Free energy of the spin-½ XY antiferromagnet on the bilayer Lieb lattice at T = 5

The infinite bilayer Lieb lattice has sites A to F in each cell (x,y). The bonds are A–B, A–C, A–C(−1,0), A–E, A–E(0,−1), B–D, B–D(−1,0), B–F, B–F(0,−1), C–D, E–F and their translates, where a bare letter means cell 0. Each site has Pauli matrices X, Y, Z, and H is the sum of XᵢXⱼ + YᵢYⱼ over bonds. Bound f = −T ln tr e^(−H/T) per site.

Bounds are rounded outwards (lower ones down, upper ones up). Gaps and their scale Δ come from the printed numbers, and Δ is rounded up.

Cover the lattice with copies of a tile of N sites. The product of their Gibbs states gives Nf ≤ −T ln tr e^(−H_tile/T) + ⟨cut bonds⟩ (Gibbs–Bogoliubov). For a lower bound, put bonds related by H's symmetries in one class, and divide each coupling in the tile by the share of its class that the tiles keep. H is then the mean of that tiling's symmetric images, and as f is concave in H, Nf is at least the scaled tile's free energy.

The tile 1 = A, 2 = B, 3 = C, 4 = D, 5 = E, 6 = F has these levels, with Sᶻ = ΣZᵢ/2.
Sᶻ = 0: −9.069, −2 − 2√2, −4.301, −2√3 (×2), −3.354, −2 (×2), 2 − 2√2, −0.122, 0.122, −2 + 2√2, 2 (×2), 3.354, 2√3 (×2), 4.301, 2 + 2√2, 9.069
Sᶻ = ±1: the characteristic polynomial has the factor E⁴ − 72E² + 640, and the levels are −7.849, −2√6, −3.223, −2√2 (×2), 0 (×5), 2√2 (×2), 3.223, 2√6, 7.849
Sᶻ = ±2: on ↑↑↑↑↑↓, ↑↑↑↑↓↑, ↑↑↑↓↑↑, ↑↑↓↑↑↑, ↑↓↑↑↑↑, ↓↑↑↑↑↑, [0, 2, 0, 0, 2, 0; 2, 0, 0, 0, 0, 2; 0, 0, 0, 2, 2, 0; 0, 0, 2, 0, 0, 2; 2, 0, 2, 0, 0, 2; 0, 2, 0, 2, 2, 0] gives −2 − 2√2, −2, 2 − 2√2, −2 + 2√2, 2, 2 + 2√2
Sᶻ = ±3: 0
With them unrounded, the trace is e^(1.81) + 2e^(1.57) + 2e^(0.98) + 3e^(0.97) + e^(0.86) + … ≈ 84.584, and the cut bonds average zero, so f ≤ −3.6981. Scaling 1–3, 2–4, 1–5, 2–6 by 2 makes the trace e^(2.86) + 2e^(2.55) + e^(1.87) + 3e^(1.53) + 2e^(1.39) + … ≈ 133.22, so f ≥ −4.0767.

These are the bounds from the most compact tiles found, with times that leave out that search.
N | bonds kept | f ≥ | f ≤ | time
6 | 7 of 11 | −4.0767 | −3.6981 | 0.02 s
12 | 16 of 22 | −3.9762 | −3.7304 | 2 s

Now order the sites by y, then x, then letter. Give each a shield, a few earlier sites, and let h be its bonds to earlier sites. By strong subadditivity, f is at least the mean over sites of ⟨h⟩ − T[S(site and shield) − S(shield)]. Each term alone is at least −T ln λmax(R), where R is e^(−h/T) traced over the site.
A has the earlier neighbours C(−1,0), E(0,−1), and R has eigenvalues 2.000, 2.164 (×2), 2.329. Its shield then grows by D(−1,0), F(0,−1), E(1,−1).
B has the earlier neighbours A, D(−1,0), F(0,−1), and R has eigenvalues 2.081 (×4), 2.250 (×2), 2.587 (×2). Its shield then grows by F(1,−1), E(1,−1).
C has the earlier neighbour A, and R = 2.081. Its shield then grows by E(1,−1), B, F(1,−1), E(2,−1).
D has the earlier neighbours C, B, and R has eigenvalues 2.000, 2.164 (×2), 2.329. Its shield then grows by F(1,−1), E(1,−1), F(2,−1).
E has the earlier neighbour A, and R = 2.081. Its shield then grows by B, E(−1,0), F(−1,0), E(−2,0).
F has the earlier neighbours E, B, and R has eigenvalues 2.000, 2.164 (×2), 2.329. Its shield then grows by F(−1,0), E(−1,0), F(−2,0).
So −(5/6) ln(2.329 × 2.587 × 2.081 × 2.329 × 2.081 × 2.329) gives f ≥ −4.13. The Markov entropy decomposition instead minimizes that mean over density matrices that agree wherever their images under H's symmetries overlap, with shields grown to k sites. Its gap to the best tiling's f ≤ −3.7304 is given relative to Δ = 0.370, the most that the best lower bound lets f lie below −T ln 2.
k | unknown averages | f ≥ | gap/Δ | time
1 | 18 | −3.9769 | 67% | 0.3 s
2 | 20 | −3.8591 | 35% | 0.2 s
3 | 83 | −3.8456 | 31% | 0.4 s
4 | 242 | −3.8367 | 29% | 0.8 s
5 | 1206 | −3.8354 | 28% | 5 s

These are some uncertified averages in the density matrices that attain those bounds, with a dash where none of them holds the sites.
average | k = 1 | k = 2 | k = 5
⟨XX⟩ on A, B | −0.277 | −0.253 | −0.213
⟨XX⟩ on A, C | −0.270 | −0.222 | −0.201
⟨XX⟩ on C, D | −0.271 | −0.220 | −0.206
⟨XX⟩ on C(−1,0), E(0,−1) | 0.575 | 0.168 | 0.042
⟨XX⟩ on A, D(−1,0) | 0.569 | 0.175 | 0.077
⟨XX⟩ on A, E(1,−1) | – | −0.511 | −0.014

With translations as the only lattice symmetry, k = 4 gives −3.8397. For comparison, the high-temperature series −T ln 2 − (11/6)T⁻¹ + (3/4)T⁻³ is no bound. It is set beside the bounds on f here.
T | k = 4 ≥ | tiles ≤ | series
20 | −13.955 | −13.929 | −13.955
10 | −7.116 | −7.064 | −7.114
5 | −3.837 | −3.730 | −3.826
5/2 | −2.487 | −2.246 | −2.418
5/4 | −2.200 | −1.751 | −1.949